Anticommutators of three-fermion operators for the Hubbard model on the infinite diamond lattice

The number of electrons is free. h is the hopping below for each spin, plus U(n↑ − ½)(n↓ − ½) on each site of one cell. Letters name the sites of a cell, subscripts give the cell's coordinates, and H is the sum of h over all translations. Enclose the ground-state energy per cell, e₀, for
  (a) the hopping (−4a₀₀₀†b₀₀₀ − b₀₀₀†a₁₀₀ − b₀₀₀†a₀₁₀ − b₀₀₀†a₀₀₁ + h.c.), with U = 8
  (b) the hopping (−4a₀₀₀†b₀₀₀ − 2b₀₀₀†a₁₀₀ − 2b₀₀₀†a₀₁₀ − 2b₀₀₀†a₀₀₁ + h.c.), with U = 8
  (c) the hopping (−4a₀₀₀†b₀₀₀ − 2b₀₀₀†a₁₀₀ − 2b₀₀₀†a₀₁₀ − 2b₀₀₀†a₀₀₁ + h.c.), with U = 24
  (d) the hopping (−3a₀₀₀†b₀₀₀ − b₀₀₀†a₁₀₀ − b₀₀₀†a₀₁₀ − b₀₀₀†a₀₀₁ + h.c.), with U = 8

Bounds are rounded outwards (lower ones down, upper ones up). Percentages come from the rounded numbers as printed.

(a) For the annihilator χ of one site and spin, let ζ = 2n − 1 for the opposite spin there. Let η be (U/8)ζχ plus each neighbour's annihilator times a share of that bond's hopping. Then η†η + ηη† is the number r², the sum of the squared coefficients. With A = rχ + η and B = rχ − η, A†A + BB† = 2r(r + K), where K is the site's shares of the bonds plus half its interaction. So K ≥ −r. Take, for one translate of each site,
  at a₁₁₁, η = ζa₁₁₁ − (1/2)b₁₁₀ − (1/2)b₁₀₁ − (1/2)b₀₁₁ − 2b₁₁₁, r² = 1 + 1/4 + 1/4 + 1/4 + 4 = 23/4
  at b₀₀₀, η = ζb₀₀₀ − 2a₀₀₀ − (1/2)a₁₀₀ − (1/2)a₀₁₀ − (1/2)a₀₀₁, r² = 1 + 4 + 1/4 + 1/4 + 1/4 = 23/4
Each bond's two shares add up to its hopping, so H is the sum of the K over sites and spins, and e₀ ≥ −2(√23/2 + √23/2) = −2√23 ≥ −9.5917.

For an upper bound, use a product of dimers, between which hopping has mean 0. A dimer with hopping t and repulsions U and U′ has the ground-state energy −√(4t² + (U + U′)²/16), and a lone electron has −U/4. Take the dimer a₀₀₀–b₀₀₀ in every cell. Then e₀ ≤ −√(64 + 16) = −4√5 ≤ −8.9442.

Hence −9.5917 ≤ e₀ ≤ −8.9442, a gap of 13% of the trial energy's depth below the level of separate atoms (at −4).

(b) Take, for one translate of each site,
  at a₁₁₁, η = ζa₁₁₁ − b₁₁₀ − b₁₀₁ − b₀₁₁ − 2b₁₁₁, r² = 1 + 1 + 1 + 1 + 4 = 8
  at b₀₀₀, η = ζb₀₀₀ − 2a₀₀₀ − a₁₀₀ − a₀₁₀ − a₀₀₁, r² = 1 + 4 + 1 + 1 + 1 = 8
So e₀ ≥ −2(2√2 + 2√2) = −8√2 ≥ −11.3138.

Take the dimer a₀₀₀–b₀₀₀ in every cell. Then e₀ ≤ −√(64 + 16) = −4√5 ≤ −8.9442.

Hence −11.3138 ≤ e₀ ≤ −8.9442, a gap of 48% of the trial energy's depth below the level of separate atoms (at −4).

(c) Take, for one translate of each site,
  at a₁₁₁, η = 3ζa₁₁₁ − b₁₁₀ − b₁₀₁ − b₀₁₁ − 2b₁₁₁, r² = 9 + 1 + 1 + 1 + 4 = 16
  at b₀₀₀, η = 3ζb₀₀₀ − 2a₀₀₀ − a₁₀₀ − a₀₁₀ − a₀₀₁, r² = 9 + 4 + 1 + 1 + 1 = 16
So e₀ ≥ −2(4 + 4) = −16.

Take the dimer a₀₀₀–b₀₀₀ in every cell. Then e₀ ≤ −√(64 + 144) = −4√13 ≤ −14.4222.

Hence −16 ≤ e₀ ≤ −14.4222, a gap of 65% of the trial energy's depth below the level of separate atoms (at −12).

(d) Take, for one translate of each site,
  at a₁₁₁, η = ζa₁₁₁ − (1/2)b₁₁₀ − (1/2)b₁₀₁ − (1/2)b₀₁₁ − (3/2)b₁₁₁, r² = 1 + 1/4 + 1/4 + 1/4 + 9/4 = 4
  at b₀₀₀, η = ζb₀₀₀ − (3/2)a₀₀₀ − (1/2)a₁₀₀ − (1/2)a₀₁₀ − (1/2)a₀₀₁, r² = 1 + 9/4 + 1/4 + 1/4 + 1/4 = 4
So e₀ ≥ −2(2 + 2) = −8.

Take the dimer a₀₀₀–b₀₀₀ in every cell. Then e₀ ≤ −√(36 + 16) = −2√13 ≤ −7.2111.

Hence −8 ≤ e₀ ≤ −7.2111, a gap of 25% of the trial energy's depth below the level of separate atoms (at −4).